Be³⁺ beside a point charge of −3 at a separation of 4, lowest π state: a lower bound from the local energy, built term by term

An electron moves around two fixed point charges on the z axis: A, of charge 4, at z = −2, and B, of charge −3, at z = 2. Its distances are a from A and b from B. E is the lowest level with angular momentum 1 about the z axis. In atomic units, without the constant Coulomb energy between A and B,
  H = −∇²/2 + V, with V = 3/b − 4/a.
A large variational calculation gives E ≈ −1.27656 (computed), and the continuum for this symmetry starts at 0. The task is to prove a lower bound without a basis set.

The configurations are |a − b| ≤ 4 ≤ a + b. Let c = (a² + b² − 16)/(2ab), the cosine of the angle between the directions to A and B. The lowest state is unique and has no nodes beyond those that its symmetry forces, so it is χ times a function of a and b, where χ = x + iy. As ∇²χ = 0, ∇²(χf) = χΔf, where Δf = ∇²f + 2∇χ·∇f/χ. Then
  |∇a|² = 1, |∇b|² = 1, ∇a·∇b = c, Δa = 4/a, Δb = 4/b.

The local energy of φ = χ exp(−S) is
  W = Hφ/φ = V + ΔS/2 − |∇S|²/2.
For any state ψ of this form, integration by parts gives ⟨ψ|H − W|ψ⟩ = ∫|∇ψ − ψ∇φ/φ|²/2 ≥ 0, so E ≥ inf W (Barta's inequality). Here S must be finite inside the region. It may have cusps, but no kink across a surface, which would add a delta function to W. W is concave in the coefficients of S, so optimizing them is a convex problem with one constraint for each configuration, and only a few constraints are active. Adding a multiple of f to S changes W at the rate Δf/2 − ∇S·∇f. It can raise the best bound by at most its coefficient times the sum of these rates, weighted by the active constraints' Lagrange multipliers. Limits are for ε → 0⁺. Where W diverges, the constraint is that its leading coefficient is not negative, and the rates are those of that coefficient. The rates use the printed coefficients. Multipliers and optimized values are only computed. The multipliers add up to 1, apart from those where W diverges, and negligible ones are left out. “Proved” means that W ≥ the bound, with its denominators cleared, was verified rigorously for all configurations by Bernstein subdivision. Proved bounds are rounded down, and the gaps and their percentages come from the bounds and E as printed.

Start with S = αa + βb, for which
  W = 2(α − 2)/a + (2β + 3)/b − α²/2 − β²/2 − αβc.
With β = −0.2 and α = 2.02, E ≥ −1.66 is proved, which leaves a gap of 0.38 to the computed E.
At the optimum, the active constraints are:
  (1) a = 1/ε + 4, b = 1/ε (far away, on the axis, on the side of B): W → −α²/2 − αβ − β²/2, multiplier 0.6
  (2) a = 0.4, b = 3.6 (between A and B, on the side of A): W = −α²/2 + αβ − β²/2 + 5α + 5β/9 − 55/6, multiplier 0.4
Constraint (2) lies on a = 2 + 0.5ℓ, b = 2 − 0.5ℓ for some ℓ, where
  W = −(α − β)²/2 + 4(α − 2)/(4 + ℓ) + 2(2β + 3)/(4 − ℓ).

Each new term comes from a scan of simple ones, with constants sized from the variational wave function. Every candidate in turn is added, with all the coefficients roughly optimized, and one is picked by how much of the gap it closes, with a penalty for a long Δf. The other candidates shown are sampled afterwards, favouring those that gain, but leaving out any that beat it or nearly tie. Pairs of the candidates shown are tried too, though some may be skipped. A pair is kept only if it looks clearly better than those tried that include the term picked and have no tiny coefficient. The search also tries dropping a term that it added earlier, or changing any constant in it. These tries are reported only when they are adopted.

Round 1. About 50 candidates are tried for a term γf, including these:
  f = 1/(a + b), Δf = −4/(a(a + b)²) − 4/(b(a + b)²) + 4(1 + c)/(a + b)³.
  f = (a − b)², Δf = 20 − 8a/b − 8b/a − 4c.
  f = ab, Δf = 4a/b + 4b/a + 2c. It makes ε²W → −2γ² at a = 1/ε + 4, b = 1/ε, so γ = 0.
  f = a², Δf = 10. It makes ε²W → −2γ² at a = 1/ε + 4, b = 1/ε, so γ = 0.
  f = ln(a + b), Δf = 4/(a(a + b)) + 4/(b(a + b)) − 2(1 + c)/(a + b)².
  f = ab/(20 + a + b), Δf = 4a/(b(20 + a + b)) + 4b/(a(20 + a + b)) + 2c/(20 + a + b) − 2a(3 + c)/(20 + a + b)² − 2b(3 + c)/(20 + a + b)² + 4ab(1 + c)/(20 + a + b)³.
  f = ln(3 + a), Δf = 4/(a(3 + a)) − 1/(3 + a)².
With all the coefficients optimized again:
  f | rates at (1), (2) | weighted sum | best γ | bound
  1/(a + b) | 0, −0.35 | −0.14 | −3.3 | −1.34
  (a − b)² | 0, 4.0 | 1.6 | 0.011 | −1.63
  ln(a + b) | 0, 1.4 | 0.56 | 0.73 | −1.31
  ab/(20 + a + b) | −0.91, 0.41 | −0.38 | −1.2 | −1.29
  ln(3 + a) | 0, 0.77 | 0.31 | 1.3 | −1.34
Keep ab/(20 + a + b), so that S = αa + βb + γab/(20 + a + b).
With γ = −1.2, β = −0.075 and α = 2.2, E ≥ −1.2924 is proved, which leaves a gap of 0.016.
At the optimum, the active constraints are:
  (1) a = 2.34, b = 4.44 (on the side of A): multiplier 0.91
  (2) a = 0.65, b = 3.35 (between A and B, on the side of A): multiplier 0.09
  (3) a = ε, b = 4 + ε (at A): εW → 2α + γ/3 − 4, multiplier 0.45

Round 2. About 45 candidates are tried for a term δf, including these:
  f = ln(a² + b²), Δf = 4(16 + 3a² + 3b²)/(a² + b²)².
  f = ln(a + b).
  f = ln(2 + ab), Δf = 4a/(b(2 + ab)) + 4b/(a(2 + ab)) + 2c/(2 + ab) − a²/(2 + ab)² − b²/(2 + ab)² − 2abc/(2 + ab)².
  f = ln(5 + a² + b²), Δf = 4(41 + 3a² + 3b²)/(5 + a² + b²)².
With all the coefficients optimized again:
  f | rates at (1), (2), (3) | weighted sum | best δ | bound
  ln(a² + b²) | −0.33, 1.7, 0 | −0.15 | −0.071 | −1.2843
  ln(a + b) | −0.23, 0.92, 0.5 | 0.099 | 0.13 | −1.2848
  ln(2 + ab) | −0.52, 0.73, 4 | 1.4 | 0.015 | −1.2820
  ln(5 + a² + b²) | −0.26, 1.2, 0 | −0.13 | −0.12 | −1.2812
Keep ln(5 + a² + b²), so that S = αa + βb + γab/(20 + a + b) + δ ln(5 + a² + b²).
With δ = −0.12, γ = −1.4, β = −0.0168 and α = 2.2337, E ≥ −1.2813 is proved, which leaves a gap of 0.0047.
At the optimum, the active constraints are:
  (1) a = 1.65, b = 4.5 (on the side of A): multiplier 0.7
  (2) a = 0.75, b = 3.25 (between A and B, on the side of A): multiplier 0.16
  (3) a = 0.44, b = 4.44 (on the axis, on the side of A): multiplier 0.14
  (4) a = ε, b = 4 + ε (at A): εW → 2α + γ/3 − 4, multiplier 0.031

Round 3. About 45 candidates are tried for a term ηf, including these:
  f = 1/(a + b).
  f = ln(10 + (a − b)²), Δf = 8(a − b)/(a(10 + (a − b)²)) − 8(a − b)/(b(10 + (a − b)²)) + 4(1 − c)/(10 + (a − b)²) + 8(a − b)²(c − 1)/(10 + (a − b)²)².
  f = ln(3 + (a − b)²), Δf = 8(a − b)/(a(3 + (a − b)²)) − 8(a − b)/(b(3 + (a − b)²)) + 4(1 − c)/(3 + (a − b)²) + 8(a − b)²(c − 1)/(3 + (a − b)²)².
  f = ln(a + b).
  f = (a − b)⁴, Δf = 16(a − b)³/a − 16(a − b)³/b + 24(1 − c)(a − b)².
  f = a². It makes ε²W → −2η² at a = 1/ε + 4, b = 1/ε, so η = 0.
The rates are left out, because not all their weighted sums are reliable.
With all the coefficients optimized again:
  f | best η | bound
  1/(a + b) | −0.058 | −1.2809
  ln(10 + (a − b)²) | 0.20 | −1.2796
  ln(3 + (a − b)²) | no gain (meaning under about 1% of what is left to gain)
  ln(a + b) | 0.020 | −1.2810
  (a − b)⁴ | −0.0000090 | −1.2810
Keep ln(10 + (a − b)²), so that S = αa + βb + γab/(20 + a + b) + δ ln(5 + a² + b²) + η ln(10 + (a − b)²).
With η = 0.2, δ = −0.11, γ = −1.38, β = −0.0855 and α = 2.2916, E ≥ −1.2797 is proved, which leaves a gap of 0.0031.
At the optimum, the active constraints are:
  (1) a = 1.12, b = 4.25 (on the side of A): multiplier 0.958
  (2) a = 0.55, b = 3.45 (between A and B, on the side of A): multiplier 0.04
  (3) a = 2, b = 2 (between A and B, in the midplane): multiplier 0.002
  (4) a = ε, b = 4 + ε (at A): εW → 2α + γ/3 − 8η/13 − 4, multiplier 0.055

Round 4. About 40 candidates are tried for a term ζf, including these:
  f = ab. It makes ε²W → −2ζ² at a = 1/ε + 4, b = 1/ε, so ζ = 0.
  f = ln(0.5 + a²), Δf = 10/(0.5 + a²) − 4a²/(0.5 + a²)².
  f = ln(20 + ab), Δf = 4a/(b(20 + ab)) + 4b/(a(20 + ab)) + 2c/(20 + ab) − a²/(20 + ab)² − b²/(20 + ab)² − 2abc/(20 + ab)².
  f = ln(5 + b²), Δf = 10/(5 + b²) − 4b²/(5 + b²)².
  f = ln(7 + a − b), Δf = 4/(a(7 + a − b)) − 4/(b(7 + a − b)) + 2(c − 1)/(7 + a − b)².
  f = (a − b)⁴.
With all the coefficients optimized again:
  f | rates at (1), (2), (3), (4) | weighted sum | best ζ | bound
  ln(0.5 + a²) | −0.47, 2.4, −1.4, 0 | −0.36 | −0.0045 | −1.27888
  ln(20 + ab) | −0.039, 0.25, 0.13, 0.4 | −0.0051 | −0.16 | −1.27894
  ln(5 + b²) | −0.067, 1.1, 1.5, 0 | −0.017 | −0.045 | −1.27900
  ln(7 + a − b) | −0.059, −0.41, −0.72, 0.67 | −0.038 | −0.020 | −1.27911
  (a − b)⁴ | 84, 320, 0, −510 | 65 | 0.000012 | −1.27911
Keep ln(0.5 + a²), so that S = αa + βb + γab/(20 + a + b) + δ ln(5 + a² + b²) + η ln(10 + (a − b)²) + ζ ln(0.5 + a²).
With ζ = −0.0044, η = 0.19, δ = −0.125, γ = −1.437, β = −0.0758 and α = 2.3052, E ≥ −1.279 is proved, which leaves a gap of 0.0024.

In all, S = 2.3052a − 0.0758b − 1.437ab/(20 + a + b) − 0.125 ln(5 + a² + b²) + 0.19 ln(10 + (a − b)²) − 0.0044 ln(0.5 + a²)
gives E ≥ −1.279. The gap is 0.64% of the first one, and 0.19% of the binding energy. Optimized, all the terms give −1.2789, and leaving out one that was added earlier would give:
  without ab/(20 + a + b): −1.379
  without ln(5 + a² + b²): −1.2887
  without ln(10 + (a − b)²): −1.2812